Temple and Lehmann bounds for a string-breaking potential for charmonium in the p wave

In the continuum in three dimensions, H = −0.625∇² + V(r), in GeV and GeV⁻¹, for two quarks of mass 1.6, with V(r) = −0.5/r + (1 − e^(−0.2r)). Bound the lowest level E with ℓ = 1, using N-term polynomials in r times r² e^(−0.6r) or in r² times r² e^(−0.08r²) as reduced radial functions. Errors are relative to the binding energy below V(∞) = 1.

Bounds are rounded outwards (lower ones down, upper ones up), and Temple's parameter ρ is rounded down. Errors and the gap come from the printed numbers.

Temple's bound, E ≥ ⟨H⟩ − σ²/(ρ − ⟨H⟩) with σ² = ⟨H²⟩ − ⟨H⟩², follows from (H − E)(H − ρ) ≥ 0. It needs a ρ above ⟨H⟩ and no higher than the rest of this sector's spectrum. Interval arithmetic shows V ≥ 0.9945 − 2.3125/r. That Coulomb potential, a constant plus 0.625[−b/r] with b = 3.7, adds 0.625[−b²/(2n + 4)²] to that constant for n nodes. It therefore has its second level at 0.9945 + 0.625[−(3.7/6)²] ≈ 0.7568, so take ρ = 0.75. For reference, node counting gives 0.605374443 < E < 0.605374444. The tables give the N-term Ritz upper bound, that state's variance and Temple bound, and Lehmann's lower bound. Brackets give errors from the middle of the node count's interval.

For u = r² e^(−0.6r), Hu/u = 1/r + 0.775 − e^(−0.2r). ⟨1/r⟩ = 0.3 and ⟨e^(−0.2r)⟩ = 7776/16807 ≈ 0.46266437, so ⟨H⟩ ≈ 0.61233563. The square is 1/r² + 1.55/r + 0.600625 − 2e^(−0.2r)/r − 1.55e^(−0.2r) + e^(−0.4r), so ⟨H²⟩ ≈ 0.12000000 + 0.46500000 + 0.60062500 − 0.32386506 − 0.71712977 + 0.23730469 ≈ 0.38193486 and σ² ≈ 0.0069799. Temple subtracts 0.0069799/0.13766 ≈ 0.05070.
With u normalized and ru added, the matrices of 1, H and H² are S ≈ [[1, 4.16667], [4.16667, 20.8333]], H ≈ [[0.612336, 2.57679], [2.57679, 13.8559]] and G ≈ [[0.381935, 1.59051], [1.59051, 9.46206]]. From the unrounded entries, Ritz's equation is λ² − 1.48021λ + 0.531244 ≈ 0. Lehmann's bound, the best Temple bound in the span, is the root below ρ of det(G − ρH − λ(H − ρS)), here λ² − 1.93511λ + 0.791909 ≈ 0.
N | Ritz | its σ² | its Temple bound | Lehmann
1 | 0.6124 (1.8%) | 0.00698 | 0.561 (11%) | 0.561 (11%)
2 | 0.6117 (1.6%) | 0.00915 | 0.545 (15%) | 0.587 (4.7%)
3 | 0.6070 (0.41%) | 0.00180 | 0.594 (2.9%) | 0.6015 (0.98%)
4 | 0.605475 (0.025%) | 0.0000735 | 0.60496 (0.11%) | 0.60497 (0.10%)
6 | 0.605393 (0.0047%) | 0.0000753 | 0.60487 (0.13%) | 0.60520 (0.044%)
8 | 0.60537501 (0.00014%) | 1.05×10⁻⁶ | 0.6053677 (0.0017%) | 0.6053720 (0.00062%)
At N = 8 (80 ms), the Ritz state's innermost 1% of probability carries 50% of σ², and its outermost 1% carries 17%. The node count's ρ = 0.831 would take Lehmann's bound to 0.6053731 (0.00034%).

For u = r² e^(−0.08r²), Hu/u = −0.5/r + 1.5 − 0.016r² − e^(−0.2r). ⟨1/r⟩ = 8/(15√π) ≈ 0.300901111, ⟨r²⟩ = 125/8 = 15.625 and ⟨e^(−0.2r)⟩ ≈ 0.485033470, so ⟨H⟩ ≈ 0.61451597. The square is 0.25/r² − 1.5/r + 2.25 + 0.016r − 0.048r² + 0.000256r⁴ + e^(−0.2r)/r − 3e^(−0.2r) + 0.032r²e^(−0.2r) + e^(−0.4r), so ⟨H²⟩ ≈ 0.02666667 − 0.45135167 + 2.25000000 + 0.06018022 − 0.75000000 + 0.08750000 + 0.15921857 − 1.45510041 + 0.20877501 + 0.24834065 ≈ 0.38422904 and σ² ≈ 0.0065992. Temple subtracts 0.0065992/0.13548 ≈ 0.04871.
Adding r²u gives S ≈ [[1, 15.625], [15.625, 341.797]], H ≈ [[0.614516, 9.5639], [9.5639, 237.192]] and G ≈ [[0.384229, 5.94332], [5.94332, 173.705]]. From the unrounded entries, Ritz's equation is λ² − 1.51921λ + 0.555931 ≈ 0. Lehmann's is λ² − 1.59333λ + 0.581430 ≈ 0.
N | Ritz | its σ² | its Temple bound | Lehmann
1 | 0.6146 (2.3%) | 0.00660 | 0.565 (10%) | 0.565 (10%)
2 | 0.6145 (2.3%) | 0.00658 | 0.565 (10%) | 0.565 (10%)
3 | 0.6069 (0.39%) | 0.00250 | 0.589 (4.1%) | 0.591 (3.6%)
4 | 0.6068 (0.36%) | 0.00231 | 0.590 (3.9%) | 0.592 (3.4%)
6 | 0.60578 (0.10%) | 0.00120 | 0.5974 (2.0%) | 0.5982 (1.8%)
8 | 0.605553 (0.045%) | 0.000759 | 0.6002 (1.3%) | 0.6006 (1.2%)
At N = 8 (1.8 s), the Ritz state's innermost 1% of probability carries 69% of σ², and its outermost 1% carries 3%.

With ρ = 0.75, the tables give at best 0.6053720 ≤ E ≤ 0.60537501, a gap of 0.00076%.